Ising model on the rock-salt lattice, with J₁, J₂′ and h

The infinite rock-salt lattice consists of the integer points (x, y, z), of type A where x + y + z is even and B where it is odd, with metric R² = x² + y² + z². Each site has a spin σ = ±1, and H = Σ J σᵢσⱼ − Σ h σᵢ, counting each pair once, with couplings labelled by symmetry class.

class | R² | example | pairs per site
1 | 1 | (0,0,0) to (1,0,0), A–B | 3
2′ | 2 | (1,0,0) to (0,1,0), B–B | 3

Bound the ground-state energy per site, E₀, for (J₁, J₂′, h) = (4, 3, 1), (−3, 2, 1), (4, 1, 21) and (4, 2, 3).

With spatial averages M = ⟨σ⟩ and C = ⟨σᵢσⱼ⟩, the energy per site is E = 3J₁C₁ + 3J₂′C₂′ − (1/2)hM_A − (1/2)hM_B. An inequality that holds in every state of a small cluster can be averaged over all the cluster's symmetry images. That makes it a linear constraint on these moments in any configuration, periodic or not. Below, a, b, c, … are the values on a cluster's sites, in order, and brackets give the classes of their pairs. Each step adds a constraint that the last optimum violates, and minimizes E again. The steps were picked from a wider search, with the final certificate known.

For (4, 3, 1), E = −(1/2)M_A − (1/2)M_B + 12C₁ + 9C₂′. Term by term, E ≥ −22 at the moments (M_A, M_B, C₁, C₂′) = (1, 1, −1, −1).
On the pair a (0,0,0), b (1,0,0) [types AB; in class 1], L₁ = ⟨(1−a)(1−b)⟩ = 1 − M_A − M_B + C₁ ≥ 0. It was −2 at the last optimum; now linear programming gives E ≥ −21 at (1, −1, −1, −1).
On the right triangle a (0,0,0), b (1,0,0), c (0,1,0) [types ABB; ab, ac in class 1; bc in 2′], ⟨(a+b+c)²⟩ = 3 + 4C₁ + 2C₂′ ≥ 1, as the sum is odd, so L₂ = 1 + 2C₁ + C₂′ ≥ 0. It was −2; now E ≥ −19/2 at (1, 0, 0, −1).
On (1,0,0), (0,1,0), (0,0,1) [types BBB; all pairs in class 2′], (a+b+c)² ≥ 1 gives L₃ = 1 + 3C₂′ ≥ 0. It was −2; now E ≥ −22/3 at (1, −1/3, −1/3, −1/3).
On the regular tetrahedron a (1,0,0), b (0,1,0), c (0,0,1), d (1,1,1) [types BBBB; all pairs in class 2′], ⟨(a+b+c+d+1)²⟩ = 5 + 8M_B + 12C₂′ ≥ 1, so L₄ = 1 + 2M_B + 3C₂′ ≥ 0. It was −2/3, but (2/3, 0, −1/3, −1/3) still reaches −22/3.
On the tetrahedron a (0,0,0), b (1,0,0), c (0,1,0), d (0,0,1) [types ABBB; ab, ac, ad in 1; bc, bd, cd in 2′], ⟨(a+b+c+d−1)²⟩ = 5 − 2M_A − 6M_B + 6C₁ + 6C₂′ ≥ 1, so L₅ = 2 − M_A − 3M_B + 3C₁ + 3C₂′ ≥ 0. It was −2/3; now E ≥ −7 at (0, 0, −1/3, −1/3).
The certificate is E + 7 = (21/4)L₂ + (1/4)L₃ + (1/2)L₄ + (1/2)L₅, in which no term is negative. From above, a search of periodic cells suggests σ = −1 only where x + z ≡ 0 mod 2 (4-site cell). Per cell 8 of 12 and 8 of 12 pairs are antiparallel, which matches the optimum, so E₀ = −7.
Relative to the ordering energy (a uniformly random configuration’s energy minus this one’s), 7, the gap went 214%, 200%, 36%, 4.8%, 4.8%, 0, and dropping one constraint reopens it to 89% (L₂), 1.8% (L₃), 4.8% (L₄) or 4.8% (L₅). For general couplings the multipliers are (6J₁ − 3h)/4 on L₂, (4J₂′ − 2J₁ − 3h)/4 on L₃, h/2 on L₄ and h/2 on L₅. Varying h alone, the proof holds for 0 ≤ h ≤ 4/3.

For (−3, 2, 1), E = −(1/2)M_A − (1/2)M_B − 9C₁ + 6C₂′. With L₁ to L₅, E ≥ −12 at (1, 1, 1, −1/3).
On (1,0,0), (0,1,0) [types BB; in class 2′], L₆ = ⟨(1−a)(1−b)⟩ = 1 − 2M_B + C₂′ ≥ 0. It was −4/3; now E ≥ −35/3 at (1, 1/3, 1, −1/3).
On the sites of L₁, L₇ = ⟨(1−a)(1+b)⟩ = 1 − M_A + M_B − C₁ ≥ 0. It was −2/3; now E ≥ −34/3 at (1/3, 1/3, 1, −1/3).
On the sites of L₂, (b+c−a)² ≥ 1 gives L₈ = 1 − 2C₁ + C₂′ ≥ 0. It was −4/3; now E ≥ −17/3 at (1, 1/3, 1/3, −1/3).
On the sites of L₄, ⟨(a+b+c+d−1)²⟩ = 5 − 8M_B + 12C₂′ ≥ 1, so L₉ = 1 − 2M_B + 3C₂′ ≥ 0. It was −2/3; now E ≥ −16/3 at (2/3, 0, 1/3, −1/3).
On the sites of L₅, ⟨(b+c+d−a+1)²⟩ = 5 − 2M_A + 6M_B − 6C₁ + 6C₂′ ≥ 1, so L₁₀ = 2 − M_A + 3M_B − 3C₁ + 3C₂′ ≥ 0. It was −2/3; now E ≥ −53/10 at (4/5, 1/5, 2/5, −1/5).
On a (0,0,0), b (1,0,0), c (0,1,0), d (0,0,1), e (1,1,1) [types ABBBB], add these lines, whose means follow the arrows:
  −a → −M_A
  −e → −M_B
  −(ab + ac + ad) → −3C₁
  bc + bd + be + cd + ce + de → 6C₂′
Over 2⁵ states the least sum is −3, so L₁₁ = 3 − M_A − M_B − 3C₁ + 6C₂′ ≥ 0. It was −2/5; now E ≥ −21/4 at (1, 1/2, 1/2, 0).
The certificate is E + 21/4 = (3/8)L₇ + (33/8)L₈ + (3/8)L₉ + (1/8)L₁₁. Take σ = −1 only at (1,0,0), with periods (2,0,0), (0,2,0), (0,0,2) (8-site cell). Per cell 6 of 24 and 12 of 24 pairs are antiparallel, which matches the optimum, so E₀ = −21/4.
Relative to the ordering energy, 21/4, the gap went 129%, 122%, 116%, 7.9%, 1.6%, 0.95%, 0, and dropping one constraint reopens it to 80% (L₈) or 0.95% (L₁₁). Dropping just L₇ or L₉ costs nothing. The simpler choice of σ = +1 everywhere has moments (1, 1, 1, 1), so the certificate's nonzero terms are L₉ = 2 and L₁₁ = 4, and it lies (3/8)·2 + (1/8)·4 = 5/4 above the lower bound.

For (4, 1, 21), E = −(21/2)M_A − (21/2)M_B + 12C₁ + 3C₂′. With L₁ to L₁₁, E ≥ −117/10 at (4/5, −1/5, −2/5, −1/5).
On the sites of L₁₁, add:
  −a → −M_A
  e → M_B
  ab + ac + ad → 3C₁
  bc + bd + be + cd + ce + de → 6C₂′
Over 2⁵ states the least sum is −3, so L₁₂ = 3 − M_A + M_B + 3C₁ + 6C₂′ ≥ 0. It was −2/5; now E ≥ −81/7 at (5/7, −1/7, −3/7, −1/7).
On a (0,0,0), b (1,0,0), c (0,1,0), d (1,1,0), e (0,0,1), f (1,1,1) [types ABBABB], add:
  −(a + d) → −2M_A
  −(b + c) → −2M_B
  ab + ac + ae + bd + cd + df → 6C₁
  bc + be + bf + ce + cf + ef → 6C₂′
Over 2⁶ states the least sum is −4, so L₁₃ = 2 − M_A − M_B + 3C₁ + 3C₂′ ≥ 0. It was −2/7; now E ≥ −23/2 at (1, 0, 0, −1/3).
The certificate is E + 23/2 = (39/4)L₁ + (1/4)L₄ + (1/4)L₅ + (1/2)L₁₃. Take σ = −1 only at (0,0,1), with periods (1,0,1), (1,0,−1), (0,2,0) (4-site cell). Per cell 6 of 12 and 8 of 12 pairs are antiparallel, which matches the optimum, so E₀ = −23/2.
Relative to the ordering energy, 23/2, the gap went 1.7%, 0.62%, 0, and dropping one constraint reopens it to 100% (L₁) or 0.62% (L₁₃). Dropping just L₄ or L₅ costs nothing. For general couplings the multipliers are (3h − 6J₁)/4 on L₁, (4J₂′ + h − 6J₁)/4 on L₄, (4J₂′ + h − 6J₁)/4 on L₅ and (6J₁ − 2J₂′ − h)/2 on L₁₃. Varying h alone, the proof holds for 20 ≤ h ≤ 22. Below 20 the structure is beaten by σ = −1 only at (1,0,0), (0,1,0), (0,0,1), with periods (2,0,0), (0,2,0), (0,0,2) (8-site cell), with moments (1, −1/2, −1/2, 0).

For (4, 2, 3), E = −(3/2)M_A − (3/2)M_B + 12C₁ + 6C₂′. With L₁ to L₁₃, E ≥ −27/4 at (1, −1/2, −1/2, 0).
The certificate is E + 27/4 = (9/8)L₁ + (39/8)L₂ + (3/8)L₁₃. Take σ = −1 only at (1,0,0), (0,1,0), (0,0,1), with periods (2,0,0), (0,2,0), (0,0,2) (8-site cell). Per cell 18 of 24 and 12 of 24 pairs are antiparallel, which matches the optimum, so E₀ = −27/4.
Relative to the ordering energy, 27/4, dropping one constraint reopens the gap to 19% (L₁), 58% (L₂) or 1.6% (L₁₃). The simpler choice of σ = −1 on type A and σ = +1 on type B has moments (−1, 1, −1, 1), so the certificate's nonzero term is L₁₃ = 2, and it lies (3/8)·2 = 3/4 above the lower bound.

The searches whose results were kept took 0.6 s.